Weighted cluster bounds for the Hubbard model on the face-centred cubic lattice at n = 6/5

Spin-½ electrons move on an infinite three-dimensional lattice. The bond vectors, in the lattice basis, are (1,0,0), (0,1,0), (0,0,1), (1,0,−1), (1,−1,0), (0,1,−1). Each site has twelve bonds.

  H = −Σ_bonds t T_ij + Σ_sites U d_i,

with T_ij = Σ_σ (c†_iσ c_jσ + h.c.), n_i = n_i↑ + n_i↓ and d_i = n_i↑ n_i↓. Here t = 1 and U = 3. There are n = 6/5 electrons per site, and e is the ground-state energy per site. How well do clusters of 2 to 8 sites, and stars, bound e from below?

Bounds are rounded outwards (lower ones down, upper ones up), and levels are rounded down unless marked “about”. Unless stated otherwise, gaps and percentages come from the printed numbers.

Single bonds. Sharing each site's terms equally among its bonds writes H as a sum of two-site operators h.
  6 per cell: h = −T_12 + 0.25(d_1 + d_2). Its covalent and even ionic singlets form [[0, −2], [−2, 0.25]]. With N = 0 to 4 electrons the lowest levels are 0, −1, 0.125 − 0.125√257 ≥ −1.8790, −0.75 and 0.5.
A bond holds N = 12/5 on average, and the cheapest mixture has N = 2 and 3, with weights 3/5 and 2/5, so e ≥ 6 × [3/5 × (−1.879) + 2/5 × (−0.75)] = −8.5644.

Stars. Give each site its own terms, with μ = 2.5, and half of each of its bonds. Its neighbours then enter through a single orbital 2, with hopping ½√(Σt²).
  Σt² = 12 × 1², so h = −√3 T_12 + 3 d_1 − 2.5 n_1, with lowest levels 0, −1.25 − 0.25√73 ≥ −3.3861, −3.25 − 0.25√73 ≥ −5.3861, −4 and −2 for N = 0 to 4.
So e ≥ −5.3861 + 2.5 × 1.2 = −2.3861.

Upper bounds come from trial states. Uncorrelated sites, filled at random so as to minimize just the on-site terms, have energy 0.6. A Hartree–Fock state with no appreciable local spins and about equal densities on all sites gives e ≤ −1.2745. Separate rods holding 13/24 of the bonds, in matrix-product states of bond dimension 50, give e ≤ −0.6981. A gap is the distance from a lower bound to −1.2745, relative to the energy 0.6 + 1.2745 = 1.8745 gained over the uncorrelated sites.

Anderson's clusters. Averaging a ground state over the lattice's symmetries keeps its energy and gives equivalent terms equal means. So if a cluster operator h has the same total coefficient, for each type of term, as one cell of H − μ Σ n_i, then e − 1.2μ = ⟨h⟩, which is at least the lowest level λ of h over all sectors of particle number and Sᶻ. Each bound has its own best μ, and a cluster's means refer to a mixture of the lowest states of h with the right density. The table gives the lower bound on e when each total is shared equally, and when the shares are optimized. Sites are named by position, so 100 is the site at (1,0,0).
row | sites | shape | bonds | largest sector | equal weights | optimized | gap | seconds
(a) | 000 001 010 | triangle | 3 | 9 | −3.9449 | −3.9449 | 142% | <0.1
(b) | 000 001 010 100 | complete graph | 6 | 36 | −2.4980 | −2.4980 | 65% | <0.1
(c) | 010 011 100 101 110 | four triangles | 8 | 100 | −3.7357 | −3.2042 | 103% | 0.2
(d) | 001 002 010 011 101 | five triangles | 8 | 100 | −3.1131 | −2.4813 | 64% | 0.3
(e) | 001 010 011 100 101 110 | eight triangles | 12 | 400 | −2.9744 | −2.9744 | 91% | 0.2
(f) | 011 012 021 101 110 111 | eight triangles | 11 | 400 | −2.6424 | −2.3681 | 58% | 0.4
(g) | 001 002 010 011 100 101 110 | eleven triangles | 15 | 1225 | −3.0452 | −2.4172 | 61% | 1
(h) | 011 012 020 021 101 110 111 | ten triangles | 14 | 1225 | −2.8972 | −2.3512 | 57% | 3
(i) | 002 003 011 012 101 102 110 111 | 14 triangles | 18 | 4900 | −2.8754 | −2.3836 | 59% | 5
(j) | 010 011 012 020 021 101 110 111 | 13 triangles | 17 | 4900 | −2.8255 | −2.2831 | 54% | 16
With equal weights (c), (d), (e), (f), (g), (h), (i) and (j) each lose to some smaller cluster. Optimized, (d) with 5 sites beats every equal-weight row. At equal size, optimized (f) beats (e), (h) beats (g) and (j) beats (i) despite having fewer bonds.

Number the sites as listed, from 1. Row (c) has bonds 12 13 15 24 25 34 35 45. Its optimized weights, at μ = 3.25, round to
  h = −3.11(T_12 + T_13 + T_24 + T_34)/4 − 2.89(T_15 + T_25 + T_35 + T_45)/4 + 2.15(d_1 + d_2 + d_3 + d_4)/4 + 0.85 d_5 − 1.55(n_1 + n_2 + n_3 + n_4)/4 − 1.7 n_5.
With 0, 1, 2, … electrons the lowest levels are about 0.00, −3.27, −6.35, −6.67, −6.98, −7.105, −7.105, −7.086, −6.79, −5.21, −3.50. The proved minimum gives e ≥ −7.1050 + 3.25 × 1.2 = −3.2050. A separate certificate, not shown, has less rounded coefficients, and its own minimum over all particle numbers gives −3.2042.

Row (d) has bonds 12 13 14 15 24 25 34 45. Its optimized weights, at μ = 5.16, round to
  h = −3.86(T_12 + T_15 + T_24 + T_45)/4 − 0.12(T_13 + T_34)/2 − 1.07 T_14 − 0.95 T_25 + 1.81(d_1 + d_4)/2 + 1.22(d_2 + d_5)/2 − 0.03 d_3 − 2.78(n_1 + n_4)/2 − 2.38(n_2 + n_5)/2.
The levels are about 0.00, −4.24, −8.29, −8.50, −8.670, −8.657, −8.674, −8.671, −8.30, −7.91, −7.32. The proved minimum gives e ≥ −8.6738 + 5.16 × 1.2 = −2.4818. A separate certificate with less rounded coefficients gives −2.4813.

Row (f) has bonds 12 13 14 15 16 23 26 36 45 46 56. Its optimized weights, at μ = 5.22, round to
  h = −4(T_12 + T_13 + T_14 + T_15 + T_26 + T_36 + T_46 + T_56)/8 − 1.08 T_16 − 0.92(T_23 + T_45)/2 + 1.95(d_1 + d_6)/2 + 1.05(d_2 + d_3 + d_4 + d_5)/4 − 2.88(n_1 + n_6)/2 − 2.34(n_2 + n_3 + n_4 + n_5)/4.
The levels are about 0.00, −3.38, −6.52, −7.55, −8.51, −8.56, −8.623, −8.633, −8.631, −8.49, −8.36, −8.06, −7.44. The proved minimum gives e ≥ −8.6335 + 5.22 × 1.2 = −2.3695. A separate certificate with less rounded coefficients gives −2.3681.

Row (h) has bonds 12 13 14 15 16 17 24 27 34 36 47 56 57 67. In its certificate, at μ = 5.3, h is the sum over rows of the coefficient times the average of the operators.
operators | equal share | mean at equal shares (uncertified) | optimized coefficient, rounded
T_ij, total −6:
  T_12, T_15 | 1/7 | 0.95 | −0.99
  T_13 | 1/14 | 0.78 | −0.05
  T_14, T_16 | 1/7 | 0.30 | −1.03
  T_17 | 1/14 | −0.17 | −1.01
  T_24, T_56 | 1/7 | 0.52 | −0.91
  T_27, T_57 | 1/7 | 0.66 | −0.97
  T_34, T_36 | 1/7 | 0.94 | −0.06
  T_47, T_67 | 1/7 | 0.81 | −0.98
d_i, total 3:
  d_1 | 1/7 | 0.22 | 0.97
  d_2, d_5 | 2/7 | 0.34 | 0.53
  d_3 | 1/7 | 0.39 | −0.03
  d_4, d_6 | 2/7 | 0.32 | 0.7
  d_7 | 1/7 | 0.32 | 0.83
n_i, total −5.3:
  n_1 | 1/7 | 1.04 | −1.5
  n_2, n_5 | 2/7 | 1.24 | −1.14
  n_3 | 1/7 | 1.29 | 0.01
  n_4, n_6 | 2/7 | 1.20 | −1.29
  n_7 | 1/7 | 1.19 | −1.38
The levels are about 0.00, −3.32, −6.44, −7.48, −8.45, −8.59, −8.668, −8.712, −8.714, −8.709, −8.694, −8.54, −8.38, −8.08, −7.60. The proved minimum gives e ≥ −8.7140 + 5.3 × 1.2 = −2.3540. A separate certificate with less rounded coefficients gives −2.3512. Equal weights let ⟨T_12⟩ exceed ⟨T_17⟩ by 1.12, and the optimum brings both to about 0.53.

Reweighting (h) gains 0.5460, or 34% of its gap at equal weights. By the unrounded bounds of separate runs, reweighting only T_ij gives 48% of that gain, only d_i gives 4% and only n_i gives 3%. Reweighting all but T_ij gives 4%, all but d_i gives 95% and all but n_i gives 83%.

The gap 1.0767 of (h) splits among the terms of H by the difference of their uncertified means:
term | coefficient per site | mean in the bound | in the best trial state | part of the gap
T_ij | −6 | 0.528 | 0.392 | 0.816
d_i | 3 | 0.273 | 0.360 | 0.261

Result: −2.2831 ≤ e ≤ −1.2745, a gap of 54%. The lower bound comes from row (j), by a separate certificate that is not shown.